Bounds on ground-state correlations in the Hubbard model with correlated hopping on the dimerized zigzag ladder at n = 1

Spin-½ electrons move on an infinite one-dimensional lattice with sites A and B in each cell. Each cell's bonds, with the far end's cell offset in brackets, are of three types:
  α (strong): A–B, with t = 1, κ = 0.2
  β (weak): B–A(1), with t = 0.8, κ = 0.16
  γ (second neighbours): A–A(1), B–B(1), with t = 0.5, κ = 0.1
Each site has four bonds.

  H = Σ_bonds [−t T_ij + κ(X_ij + X_ji)] + Σ_sites U d_i,

with T_ij = Σ_σ (c†_iσ c_jσ + h.c.), n_i = n_i↑ + n_i↓, d_i = n_i↑ n_i↓ and X_ij = Σ_σ (c†_iσ c_jσ + h.c.) n_i,−σ. Here U = 4. There is n = 1 electron per site, and e is the ground-state energy per site. What can be proved about ⟨d(A0)⟩ and ⟨T(B0,A1)⟩ and about other local means, in any ground state averaged over the translations and point symmetries of H? Sites are named by position, so B1 is site B of cell 1.

Bounds and proved ranges are rounded outwards (lower ends down, upper ends up), and a tiny safety margin can shift even round values. Percentages and ratios come from the printed numbers.

Averaging also over spin rotations changes none of the means bounded here. The state's expectation values (moments) have the given density, and obey four more kinds of constraint. Minimizing and maximizing a mean over all symmetric moments that do so is a semidefinite program, whose dual certifies the range.

Positivity: ⟨O†O⟩ ≥ 0 for every O on one bond, and for all linear combinations of the following. Operators are taken from windows: those of radius 0 to 3, counted in bonds, around the sites A0 B0 A1 hold 3, 7, 11 and 15 sites. The largest supplies c_i; b_i. That of radius 0 supplies S_i; {n_i, n_i²}; c_i c_i; c†_i c_j; c_i c_j; ñ_i c_j; S_i c_j; c†_i c_j c_j; S_i S_j. Here a pair i, j is a bond; ñ_i = n_i − 1; b_iσ = (2n_i,−σ − 1)c_iσ; S is the spin. Adjoints and all spin components are included. Positivity is also imposed for all O on the sites A0 B0 A1 B1. These involve 823 moments and give e ≥ −0.3676.

Energy: a ground state lies below every trial state. Uncorrelated sites, filled at random so as to minimize just the on-site terms, have energy 0. A Hartree–Fock state (local spins up to 0.44, hardly any net spin) gives e ≤ −0.2452. Matrix-product states of bond dimension 16 and 40 give e ≤ −0.3449 and −0.3451. So the moments' energy is held below −0.3451.

Stationarity: ⟨[H, O]⟩ = 0 for every number-conserving O. A search among O of low degree gave seven independent equations with no new moments, raising the bound to −0.3663. An example follows. We write S_ij = ½ c†_i σ c_j + h.c. (σ being the Pauli matrices) and R_kij = c†_k↑ c†_k↓ (c_i↓ c_j↑ + c_j↓ c_i↑) + h.c.
O = Σ_σ c†_iσ c_jσ − h.c., with i = A2, j = A1, gives after merging equivalent terms
  −0.8⟨T(A1,B1)⟩ + 0.16⟨X(A1,B1)⟩ − 4⟨X(A1,A2)⟩ + 4⟨X(A2,A1)⟩ − ⟨T(A1,B2)⟩ + 0.2⟨X(A1,B2)⟩ + ⟨T(B1,A2)⟩ − 0.2⟨X(B1,A2)⟩ − 0.1⟨X(A0,A2)⟩ + 0.1⟨X(A2,A0)⟩ + 0.8⟨T(B0,A2)⟩ − 0.16⟨X(B0,A2)⟩ − 0.1⟨n(A1) T(B1,A2)⟩ + 0.08⟨n(A2) T(A1,B1)⟩ + 0.4⟨S(A1)·S(B1,A2)⟩ − 0.32⟨S(A2)·S(A1,B1)⟩ − 0.2⟨R(A1,B1,A2)⟩ + 0.16⟨R(A2,A1,B1)⟩ + 0.1⟨n(A2) T(A1,B2)⟩ − 0.4⟨S(A2)·S(A1,B2)⟩ + 0.2⟨R(A2,A1,B2)⟩ − 0.08⟨n(A1) T(B0,A2)⟩ + 0.32⟨S(A1)·S(B0,A2)⟩ − 0.16⟨R(A1,B0,A2)⟩ = 0.
Without stationarity, the moments found at the lowest and highest ⟨d(A0)⟩ make it −0.08 and 0.09.

Stability: the state is a ground state of H − μN for some chemical potential μ, so ⟨O†[H − μN, O]⟩ ≥ 0. This is imposed for linear combinations of one-site operators from the window of radius 0. Since μ is unknown, they have to conserve N. For Hermitian O it is the sum rule ⟨[O, [H, O]]⟩ ≥ 0:
  O = n(A1) gives ⟨T(A1,B1)⟩ − 0.4⟨X(A1,B1)⟩ + ⟨T(A1,A2)⟩ − 0.2⟨X(A1,A2)⟩ − 0.2⟨X(A2,A1)⟩ + 0.8⟨T(B0,A1)⟩ − 0.32⟨X(B0,A1)⟩ ≥ 0.

The table has the proved ranges as constraints are added, and then as some are weakened again.
constraints | ⟨d(A0)⟩ | ⟨T(B0,A1)⟩ | seconds
single bonds and energy | 0.0032 to 0.3851 | −1.695 to 2.000 | <0.1
positivity and energy | 0.0405 to 0.1022 | 0.143 to 0.944 | 6
+ stationarity | 0.0530 to 0.0861 | 0.201 to 0.847 | 6
+ stability | 0.0530 to 0.0861 | 0.201 to 0.847 | 6
all four, with the mean-field ceiling −0.2452 | 0.0309 to 0.1359 | −0.047 to 1.152 | 5
no energy ceiling | 0.0000 to 0.5001 | −0.769 to 1.253 | 4
no energy ceiling and no stability | 0.0000 to 0.5001 | −1.274 to 1.253 | 4
For ⟨d(A0)⟩, stationarity narrows the range by 46%. With no ceiling it is 15 times as wide. For ⟨T(B0,A1)⟩, stationarity narrows the range by 19%. With no ceiling it is 3.1 times as wide, and there stability cuts 20% of the range.

With all constraints, and P_ij = c†_i↑ c†_i↓ c_j↓ c_j↑ + h.c., the proved ranges are these, beside uncertified values.
mean | bonds apart | proved range | best trial state | mean field
⟨d(A0)⟩ | 0 | 0.0530 to 0.0861 | 0.0657 | 0.0564
⟨T(B0,A1)⟩ | 1 | 0.201 to 0.847 | 0.372 | 0.566
⟨T(A0,A1)⟩ | 1 | −0.012 to 0.451 | 0.069 | 0.000
⟨T(A0,B0)⟩ | 1 | 0.612 to 1.220 | 1.173 | 0.745
⟨S(A0)·S(A1)⟩ | 1 | −0.295 to 0.188 | 0.044 | 0.194
⟨S(B0)·S(A1)⟩ | 1 | −0.429 to 0.109 | −0.061 | −0.224
⟨S(A0)·S(B0)⟩ | 1 | −0.639 to −0.167 | −0.613 | −0.246
⟨n(A0) n(A1)⟩ | 1 | 0.946 to 1.021 | 0.995 | 0.999
⟨n(A0) n(B0)⟩ | 1 | 0.888 to 0.957 | 0.904 | 0.931
⟨n(B0) n(A1)⟩ | 1 | 0.933 to 1.003 | 0.980 | 0.960
⟨P(B0,A1)⟩ | 1 | −0.004 to 0.059 | 0.019 | 0.040
⟨P(A0,B0)⟩ | 1 | 0.040 to 0.107 | 0.096 | 0.069
⟨P(A0,A1)⟩ | 1 | −0.029 to 0.037 | −0.002 | −0.001

The sign of the spin correlation is antiferromagnetic for ⟨S(A0)·S(B0)⟩, and left open for ⟨S(A0)·S(A1)⟩ and ⟨S(B0)·S(A1)⟩. The ranges prove, for instance, ⟨P(A0,B0)⟩ > ⟨P(A0,A1)⟩. They exclude the mean-field value of ⟨S(A0)·S(A1)⟩. The energy itself is known to 6.1% of the 0.3451 gained over the uncorrelated sites: −0.3663 ≤ e ≤ −0.3451.